A one-dimensional cluster A₂BC with contact forces

The real line holds two bosons A of mass 5, one particle B of mass 4 and one particle C of mass 4. H = Σpᵢ²/2mᵢ + Σgᵢⱼδ(xᵢ − xⱼ) over six pairs (ħ = 1), where g(AA) = −3, g(AB) = −2, g(AC) = 0 and g(BC) = −3. Is A₂BC stable, and where is the bottom E of its spectrum?

Decimal bounds, including those on the margin of stability, are rounded outwards (lower ones down, upper ones up). Percentages come from the printed bounds.

A pair of reduced mass μ has the cusp exp(−κ|x|), with κ = −μg: κ(AA) = 3 × 5/2 = 15/2, κ(AB) = 2 × 20/9 = 40/9, κ(AC) = 0 × 20/9 = 0 and κ(BC) = 3 × 2 = 6. So A₂ is bound at −½ × 15/2 × 3 = −45/4, AB is bound at −½ × 40/9 × 2 = −40/9 and BC is bound at −½ × 6 × 3 = −9.

Hall–Post: the internal kinetic energy is the sum of the pairs' relative ones with weights (mᵢ + mⱼ)/18, and each weight divides that pair's energy. That gives E ≥ −(45/4)/(5/9) − 2 × (40/9)/(1/2) − 9/(4/9) = −1049/18 ≥ −58.2778.

Barta: E is at least the least Hψ/ψ of any positive ψ. The product ψ of the six cusps cancels every δ, and decays in each gap at the rate a = Σκ of the pairs spanning it. With vᵢ = −∂ᵢ ln ψ/mᵢ, the six orderings up to reflection have
ordering | a | v | Hψ/ψ = −Σ½mv² | probability
AABC | 215/18, 80/9, 6 | −43/18, 11/18, 13/18, 3/2 | −9245/648 − 605/648 − 169/162 − 9/2 = −6721/324 | 0.3644
AACB | 215/18, 80/9, 134/9 | −43/18, 11/18, −3/2, 67/18 | −9245/648 − 605/648 − 9/2 − 4489/162 = −15361/324 | 0.1469
ABAC | 215/18, 323/18, 6 | −43/18, −3/2, 43/18, 3/2 | −9245/648 − 9/2 − 9245/648 − 9/2 = −12161/324 | 0.1805
ABCA | 215/18, 323/18, 215/18 | −43/18, −3/2, 3/2, 43/18 | −9245/648 − 9/2 − 9/2 − 9245/648 = −12161/324 | 0.0907
ACAB | 215/18, 323/18, 134/9 | −43/18, −3/2, 11/18, 67/18 | −9245/648 − 9/2 − 605/648 − 4489/162 = −15361/324 | 0.0727
BAAC | 134/9, 323/18, 6 | −67/18, −11/18, 43/18, 3/2 | −4489/162 − 605/648 − 9245/648 − 9/2 = −15361/324 | 0.1448
The least value, in AACB, ACAB and BAAC, proves E ≥ −15361/324 ≥ −47.4105. The probabilities go as 1/Πa, and averaging with their unrounded values gives E ≤ −74371/2124 ≤ −35.0145.

The v need not be a gradient. Squaring ∂ᵢ + mᵢvᵢ proves E ≥ −max Σ½mv² whenever the separation speeds of two neighbours, before and after their exchange, add up to at least −2g: 6 for AA, 4 for AB, 0 for AC and 6 for BC. The optimum rounds to this, with v reversed and negated in mirror images.
ordering | v | Σ½mv²
AABC | −2.92, 0.08, 0.89, 2.65 | 36.9612
AACB | −2.34, 0.66, −1.08, 3.16 | 37.082
ABAC | −2.67, −1.01, 2.18, 1.62 | 36.99225
ABCA | −2.49, −1.33, 1.67, 2.23 | 37.0481
ACAB | −2.12, −1.27, 0.47, 3.31 | 36.92625
BAAC | −3.13, −0.79, 2.21, 1.36 | 37.0635
In AABC, for instance, AA has 2 × 3 = 6, AB has 0.81 + 3.19 = 4 with ABAC and BC has 1.76 + 4.24 = 6 with AACB. Hence E ≥ −37.082.

For an upper bound, let the rate in a gap depend freely on the two groups that it separates: a = 12.7 for A–ABC, 13.7 for B–A₂C, 7.7 for C–A₂B, 10.9 for A₂–BC and 17.8 for AB–AC.
ordering | probability | v | Σ½mv² | contacts Σga
AABC | 0.2892 | −2.54, 0.36, 0.8, 1.925 | 25.14 | −38.1 − 21.8 − 23.1 = −83
AACB | 0.1626 | −2.54, 0.36, −0.7, 3.425 | 40.89 | −38.1 − 41.1 = −79.2
ABAC | 0.1771 | −2.54, −1.275, 2.02, 1.925 | 36.99 | −25.4 − 35.6 = −61
ABCA | 0.1074 | −2.54, −1.275, 1.275, 2.54 | 38.76 | −25.4 − 53.4 = −78.8
ACAB | 0.0995 | −2.54, −1.275, 0.82, 3.425 | 44.52 | −27.4
BAAC | 0.1642 | −3.425, −0.82, 2.02, 1.925 | 42.75 | −27.4 − 53.4 = −80.8
The unrounded entries give E ≤ −36.0536, and sums of 3, 8 and 24 such functions, with identical particles told apart and then symmetrized, give −36.2145, −36.3581 and −36.4053 (0.80 s).

Against E ≤ −36.4053, relative gaps are 60% for Hall–Post, 30% for Barta and 1.7% for the unrounded v, whose bound is −37.0154 (8 ms). Uncertified, the optimum's multipliers (and the trial state) give probability 0.225 (0.263) to AABC, 0.196 (0.180) to BAAC and 0.183 (0.178) to ABAC, the trial state's three likeliest orderings, while ⟨δ⟩ is 8.71 (8.67) for AA, 6.97 (6.84) for AB, 3.83 (4.22) for AC and 6.68 (6.48) for BC.

The same bound on the fragments gives thresholds of at least −26.0419 for C + A₂B, −81/4 for A₂ + BC, at least −14.4255 for A + ABC, at least −11.2501 for B + A₂C and −40/9 for AB + AC. So A₂BC is stable, by at least 10.3634, or about 28% of |E|.